24 spin-polarized electrons on Haldane's sphere at 2l = 41 with V₃ repulsion

N = 24 spin-polarized electrons share the 42 orbitals of one Landau level on a sphere, a finite shell with l = 41/2. That is the value 2l = (5/3) N + 1 of Jain's ν = 3/5 state. With n_m the number of pairs of angular momentum 2l − m (m odd), and Haldane's pseudopotentials V_m as coefficients,
H = n₃.
Bound the ground-state energy E.

Bounds are rounded outwards (lower ones down, upper ones up), and the certificate's constant down. Gaps come from the printed numbers.

The 21 numbers n_m ≥ 0 sum to 276. Spread evenly over the pair states they give 24.68, the mean energy of all 3.5×10¹¹ states. The occupations 000111111111111000000000000111111111111000 of the L_z orbitals give E ≤ 18.83. An unrestricted determinant (0.6 s) gives E ≤ 18.59. Gaps to the best upper bound are given as shares of the 6.09 gained below that mean.

Minimizing ⟨H⟩ over mean n_m, under conditions that every state obeys, bounds E from below. The rank-k density multipole has the square G_k = 24 + 2 Σ R_k(m) n_m ≥ 0, where the 6j symbol in R_k(m) = 42(−1)^m{41/2 41/2 41−m; 41/2 41/2 k} makes it a polynomial in x = (41 − m)(42 − m)/881.5 − 1: R₁ = x, R₂ = (5289 x² + 6 x − 1763)/3520. The 18 holes form h_m = n_m − (1/7) w_m ≥ 0 pairs in a channel of w_m states, so n₁ ≥ 81/7, n₃ ≥ 11, n₅ ≥ 73/7 and so on.
The G_k with k ≤ 12 leave the bound at the trivial 0.
Each row gives the bound, and the multipole that its minimum violates most, both from unrounded n_m.
conditions | E ≥ | gap | worst multipole | time
G_k, k ≤ 12 | 0.00 | 305% | G₂₅ = −29 | 20 ms
G_k, k ≤ 16 | 0.09 | 304% | G₁₇ = −33 | 40 ms
G_k, k ≤ 20 | 1.17 | 286% | G₂₅ = −27 | 80 ms
G_k, k ≤ 28 | 2.04 | 272% | all ≥ 0 | 0.1 s
all G_k, holes | 11.00 | 125% | all ≥ 0 | 1 s

A rounded certificate for the full linear program subtracts
h₃
from H, leaving the constant 11.00000 and pair energies ≥ 0.00000. So E ≥ 0 + 11.00000 ≥ 11.00. The best trial state's excess of 7.59 over that sits, by unrounded values, in h₃ (100%).

For cubic O, O†O + OO† has no three-body part, so it constrains the n_m too. Its positivity for O = a†a†a† (T1: 57 blocks up to 7×7, 0.2 s) leaves the bound as it is. Adding O = a†a†a (T2: 61 blocks up to 21×21, 0.7 s) gives 13.97 (gap 76%). In all, 13.97 ≤ E ≤ 18.59, with the lower bound from the run with T2, whose own certificate isn't printed.

The mean n_m for m ≤ 19 at each optimum, and the structure factor from all the unrounded n_m (uncertified):
m | x | spread evenly | linear program | + T1, T2 | best trial
1 | 0.86 | 25.97 | 23.60 | 23.57 | 25.69
3 | 0.68 | 24.68 | 11.00 | 13.98 | 18.58
5 | 0.51 | 23.40 | 32.21 | 32.21 | 21.27
7 | 0.35 | 22.12 | 28.08 | 20.56 | 21.97
9 | 0.20 | 20.84 | 25.86 | 27.87 | 23.95
11 | 0.06 | 19.55 | 17.55 | 21.48 | 23.10
13 | −0.08 | 18.27 | 21.27 | 14.56 | 20.97
15 | −0.20 | 16.99 | 7.57 | 15.96 | 19.27
17 | −0.32 | 15.71 | 7.00 | 15.33 | 16.43
19 | −0.43 | 14.43 | 31.34 | 12.04 | 13.35
G_k/24 for k = 1, …, 12, linear program: 0, 0, 0, 0.39, 1.47, 1.14, 0.0005, 0.17, 0, 0.51, 0, 0.97.
+ T1, T2: 0.01, 0.05, 0.14, 0.39, 1.43, 0.54, 0.40, 0.30, 0.23, 0.25, 0.34, 0.48.
Best trial: 0.04, 0.12, 0.18, 1.46, 0.33, 0.36, 0.32, 0.34, 0.36, 0.41, 0.44, 0.52.

Adding ⟨H⟩ ≤ 18.59 and extremizing each quantity proves that every ground state has 19.53 ≤ ⟨n₁⟩ ≤ 29.15, 1.34 ≤ ⟨G₄⟩ ≤ 48.89 and G₁ ≤ 27.6. As L(L + 1) = 440.75 G₁, its angular momentum is L ≤ 109, out of a possible 216.